¹⁰⁹Te in the d5/2–g7/2 shell model with a surface delta force

¹⁰⁹Te is modelled as two protons and seven neutrons outside an inert ¹⁰⁰Sn core, in the finite basis of the orbits 1d5/2 and 0g7/2 at ε = 0 and 0.2 MeV. They interact only through the surface delta force −4πA δ(Ω₁₂), with all radial integrals set to 1 and A = 0.4 MeV for pairs of isospin 0 and 0.25 MeV for isospin 1. Bound the ground-state energy E, the lowest of 24,768 levels.

Bounds are rounded outwards (lower ones down, upper ones up). Gaps come from the printed numbers, and each set of other percentages is rounded to sum to 100%, counting any unlisted rest.

Diagonal elements of the interaction V, in MeV:
d5/2–d5/2, J = 0…5: −0.75, −0.65, −0.17, −0.37, −0.07, −0.57
d5/2–g7/2, J = 1…6: −2.06, −0.75, −0.50, −0.51, −0.21, −0.65 (T = 0) and 0, −0.06, 0, −0.13, 0, −0.35 (T = 1)
g7/2–g7/2, J = 0…7: −1.00, −0.84, −0.24, −0.39, −0.12, −0.38, −0.06, −0.65
Between J = 0 pairs in d5/2, g7/2, V ≈ [−0.75, −0.87; −0.87, −1.00].

Average over all determinants of protons (d5/2)², neutrons (d5/2)⁶ (g7/2)¹. Pair counts times means of the unrounded V, isospin 0 then 1, are 7·(−0.514) + 21·(−0.150) for d5/2–d5/2 and 1·(−0.600) + 7·(−0.125) for d5/2–g7/2. With Σε = 0.2, this centroid gives E ≤ −8.02.

H is the sum over 36 pairs of V + (ε₁ + ε₂)/8, whose lowest eigenvalues, with their (J, T), are at least −2.772 (1, 0), −1.722 (0, 1), −0.730 (1, 0) and −0.722 (2, 0). So E ≥ 36·(−2.772) ≥ −99.80. By Sasaki's bound one pair state holds at most (9 − 1)/2 = 4 pairs, so filling the multiplets gives E ≥ 12·(−2.772) + 12·(−1.722) + 12·(−0.730) ≥ −62.69.

Minimizing ⟨H⟩ over two-body density matrices that obey necessary conditions gives a lower bound. Coupled to good angular momentum, the matrix has 43 entries, with ⟨T²⟩ ≥ 35/4. D, Q and G require ⟨O†O⟩ ≥ 0 for O = aa, a†a† and a†a, and T1 and T2 require ⟨O†O + OO†⟩ ≥ 0 for a†a†a† and a†a†a, in blocks labelled by the rank and isospin of O. Where a row's optimum clearly violates a block not yet imposed, one is named. The last row gives up isospin averaging, to fix exactly Z = 2 valence protons.
conditions | blocks, largest size | E ≥ | gap | violated eigenvalue | time
D | 14, 3 | −70.39 | 1265% | G(1, 0): −2.3 | 10 ms
DQ | 28, 3 | −70.39 | 1265% | G(1, 0): −2.3 | 30 ms
DG | 30, 4 | −18.29 | 125% | T2(1/2, 1/2): −0.20 | 50 ms
DQG | 44, 4 | −18.29 | 125% | T2(1/2, 1/2): −0.20 | 60 ms
+T1 | 63, 17 | −18.29 | 125% | T2(1/2, 1/2): −0.20 | 0.1 s
+T2 | 84, 49 | −15.74 | 69% | – | 0.6 s
+sharp Z | 88, 97 | −14.30 | 37% | – | 8 s
From above, Hartree–Fock (0.2 s) gives −9.83 and diagonalization (24,768 states, 2 s) gives −12.59. So −14.30 ≤ E ≤ −12.59 MeV, with the lower bound from the +sharp Z row, whose own certificate isn't printed. Gaps to that upper bound are shares of 4.57 MeV, the trial state's gain below the centroid.

In the trial state, the DQG certificate's squares make up its gap of 5.70 MeV (G 90%, D 10%). Of its 16 G blocks, these matter most. Listed, from unrounded values, are the lowest eigenvalue at the DQ optimum, the MeV lost if the block is dropped, its squares' value in the trial state, and the main transitions in its leading square.
block | eigenvalue | loss | value | transitions
(1, 0) | −2.25 | 6.1 | 0.30 | 37% g7/2→d5/2, 28% d5/2→g7/2, 25% g7/2→g7/2
(5, 0) | −2.25 | 4.3 | 0.34 | 35% g7/2→d5/2, 27% g7/2→g7/2, 26% d5/2→g7/2
(3, 0) | −2.25 | 3.5 | 0.23 | 45% g7/2→g7/2, 31% d5/2→d5/2, 14% g7/2→d5/2
(1, 1) | −0.54 | 0.55 | 1.90 | 34% g7/2→d5/2, 31% d5/2→g7/2, 25% g7/2→g7/2
(4, 1) | −0.54 | 0.23 | 0.45 | 37% g7/2→g7/2, 22% g7/2→d5/2, 22% d5/2→d5/2
(2, 1) | −0.54 | 0.22 | 0.89 | 51% g7/2→g7/2, 37% d5/2→d5/2, 8% g7/2→d5/2
(6, 1) | −0.54 | 0.13 | 0.99 | 49% g7/2→d5/2, 37% d5/2→g7/2, 14% g7/2→g7/2

The orbits' occupations (uncertified), and the number of pairs in the fullest J = 0 isotriplet, with I the total spin:
optimum | d5/2 | g7/2 | pairs | ⟨I²⟩
DQ | 3.96 | 5.04 | 28.00 | −782.1
DQG | 3.99 | 5.01 | 0.52 | 0.0
+T1 | 3.99 | 5.01 | 0.52 | 0.0
+T2 | 4.28 | 4.72 | 1.29 | 0.2
Hartree–Fock | 4.99 | 4.01 | 0.94 | 45.0
diagonalization | 4.51 | 4.49 | 2.28 | 8.8
The +T2 optimum is still no state, as an odd number of nucleons has ⟨I²⟩ ≥ 3/4.

With ⟨H⟩ ≤ −12.59 added, the last rung proves that the lowest state has, on average, 1.74 to 6.92 nucleons in d5/2 and 2.08 to 7.26 in g7/2. So d5/2 holds at least 1.08 fewer than the 8 of simple filling.